A spin-8 Bose gas with collision energies 3, 3, 0, 6, 6, 0, 0, 1, 6: bounds for all particle numbers

N bosons of spin f = 8 share one spatial mode, so each has 17 states. With n_F the number of pairs of total spin F = 0, 2, 4, 6, 8, 10, 12, 14, 16,
H = 3 n₀ + 3 n₂ + 6 n₆ + 6 n₈ + n₁₄ + 6 n₁₆.
Bound the ground-state energy E_N for every N, and the energy per pair e = lim 2E_N/N².

Bounds are rounded outwards (lower ones down, upper ones up), and the certificate's constant and x_F terms down. Gaps and percentages come from the printed numbers, and pair fractions are rounded to sum to 1.

The energy per pair is linear in the fractions x_F of pairs with each F, and any condensate bounds it from above. In one Zeeman state the x_F are squared Clebsch–Gordan coefficients, and the energies are about 6 for |8⟩, 3.581 for |7⟩, 2.654 for |6⟩, 2.272 for |5⟩, 3.419 for |4⟩, 3.775 for |3⟩, 3.048 for |2⟩, 3.185 for |1⟩ and 3.197 for |0⟩. The lowest has x = (0, 0, 0, 0, 0, 286/1035, 364/2001, 91/465, 2800/8091). Among all superpositions of two Zeeman states, the following have the two lowest interior minima. The state √p |5⟩ + √(1 − p) |−2⟩ has at most 2.2721 p² + 3.0480 (1 − p)² + 2.2893 p(1 − p), which is at most 1.853 at p = 0.628. The state √p |5⟩ + √(1 − p) |−5⟩ has at most 2.2721 p² + 2.2721 (1 − p)² + 3.2064 p(1 − p), which is at most 1.938 at p = 1/2. Varying all 17 amplitudes gives e ≤ 1.597, with x ≈ (0.012, 0.003, 0.154, 0.020, 0.050, 0.257, 0.129, 0.224, 0.151).

For k = 1, …, 16, the rank-k multipole's square, N + 2 Σ R_k(F) n_F with the 6j symbol R_k(F) = 17{8 8 F; 8 8 k}, isn't negative. So G_k = Σ R_k(F) x_F ≥ −1/(N − 1), which tends to 0. Minimizing over the x_F under such conditions bounds e from below. Start from e ≥ 0 at x₄ = 1, and each time impose the violated one that gains most. Only the closest runners-up are named, and bounds come from the unrounded minima.
1. G₆ = (136344 x₀ + 33787 x₂ − 57638 x₄ − 14231 x₆ + 48156 x₈ − 12701 x₁₀ − 29146 x₁₂ + 47489 x₁₄ + 10816 x₁₆)/136344 is −0.423 there. Imposing G₆ ≥ 0 gives e ≥ 0.211, at x₁₀ ≈ 0.789 and x₁₄ ≈ 0.211. In its place, G₁ (which was −0.86) would give no gain, G₃ (which was −0.29) would give no gain and G₄ (which was −0.024) would give no gain.
2. G₂ = (2280 x₀ + 1999 x₂ + 1390 x₄ + 565 x₆ − 300 x₈ − 965 x₁₀ − 1126 x₁₂ − 415 x₁₄ + 1600 x₁₆)/2280 is −0.372 there. Imposing G₂ ≥ 0 gives e ≥ 0.440, at x₄ ≈ 0.307, x₁₀ ≈ 0.253 and x₁₄ ≈ 0.440. In its place, G₅ (which was −0.24) would give 0.310, G₉ (which was −0.21) would give 0.289 and G₁ (which was −0.090) would give 0.259.
3. G₁ = (−72 x₀ − 69 x₂ − 62 x₄ − 51 x₆ − 36 x₈ − 17 x₁₀ + 6 x₁₂ + 33 x₁₄ + 64 x₁₆)/72 is −0.122 there. Imposing G₁ ≥ 0 gives e ≥ 0.528, at x₄ ≈ 0.298, x₁₂ ≈ 0.173 and x₁₄ ≈ 0.529. In its place, G₁₁ (which was −0.041) would give 0.494.
4. G₃ = (−1596 x₀ − 1211 x₂ − 469 x₄ + 301 x₆ + 714 x₈ + 505 x₁₀ − 231 x₁₂ − 735 x₁₄ + 784 x₁₆)/1596 is −0.356 there. Imposing G₃ ≥ 0 gives e ≥ 1.133, at x₀ ≈ 0.0038, x₄ ≈ 0.1860, x₁₀ ≈ 0.3849, x₁₄ ≈ 0.2860 and x₁₆ ≈ 0.1393. In its place, G₄ (which was −0.098) would give 0.704.
5. G₉ = (−17480 x₀ + 5175 x₂ + 690 x₄ − 3915 x₆ + 5084 x₈ − 5309 x₁₀ + 5110 x₁₂ + 2761 x₁₄ + 64 x₁₆)/17480 is −0.0677 there. Imposing G₉ ≥ 0 gives e ≥ 1.437, at x₄ ≈ 0.1836, x₈ ≈ 0.0535, x₁₀ ≈ 0.2848, x₁₂ ≈ 0.0761, x₁₄ ≈ 0.2590 and x₁₆ ≈ 0.1430. In its place, G₅ (which was −0.031) would give 1.282.
6. G₁₄ ≈ x₀ − 0.182 x₂ − 0.2851 x₄ + 0.3483 x₆ + 0.2886 x₈ + 0.0667 x₁₀ + 0.0055 x₁₂ + 0.0001 x₁₄ + 5×10⁻⁷ x₁₆ is −0.0175 there. Imposing G₁₄ ≥ 0 gives e ≥ 1.498, at x₀ ≈ 0.014, x₄ ≈ 0.167, x₈ ≈ 0.054, x₁₀ ≈ 0.266, x₁₂ ≈ 0.125, x₁₄ ≈ 0.222 and x₁₆ ≈ 0.152.
All 16 now hold. As Σ x_F = 1,
3 x₀ + 3 x₂ + 6 x₆ + 6 x₈ + x₁₄ + 6 x₁₆ ≥ 1.4981 + 3.082 G₆ + 3.137 G₂ + 0.193 G₁ + 3.804 G₃ + 4.191 G₉ + 3.47 G₁₄ + 0.4499 x₂ + 3.1955 x₆,
so for every N, 1.4981 N(N − 1) − 17.877 N ≤ 2E_N ≤ 1.597 N(N − 1). This certificate is rounded.

Unrounded, the best condensate has, for k ≤ 8, G₁ ≈ 0, G₂ ≈ 0.00010, G₃ ≈ 0, G₄ ≈ 0.069, G₅ ≈ 0.018, G₆ ≈ 0.0023, G₇ ≈ 0.17, G₈ ≈ 0.045. With its energy rounded up to 1.597, the excess of 0.0989 over 1.4981 comes from the certificate's terms (multiplier times value in the unrounded state), led by 3.1955·0.0199 for x₆ (64%), 3.47·0.00724 for G₁₄ (25%) and 3.082·0.00229 for G₆ (7%). The other 4% is rounding and smaller terms.

Any q of the bosons have at least the q-particle ground energy, so that energy per pair also bounds e. It can be taken for the plain H, or after subtracting the best multiples of the G_k.
q | levels | e ≥, plain | e ≥, with G_k | gap | time
2 | 9 | 0.000 | 1.498 | 8.4% | 2 ms
3 | 41 | 0.308 | 1.498 | 8.4% | 0.2 s
4 | 177 | 0.575 | 1.498 | 8.4% | 1 s
Gaps are shares of 25/9 − 1.597, the gain over the mean pair energy. So 1.498 ≤ e ≤ 1.597. With the energy capped at that upper bound, the linear program proves that the optimal condensate has 0.003 ≤ x₀ ≤ 0.036 and a spin per boson, √(72 G₁), of at most 3.42.

At finite N, the bounds on E_N are:
N | ≥ (same certificate) | ≥ (linear program at this N) | ≤ (diagonalization) | ≤ (condensate)
4 | −26.8 | 0.0 | 3.5 | 9.6
5 | −29.8 | 0.0 | 8.2 | 16.0
6 | −31.2 | 0.8 | 13.5 | 24.0
8 | −29.6 | 5.7 | 31.3 | 44.8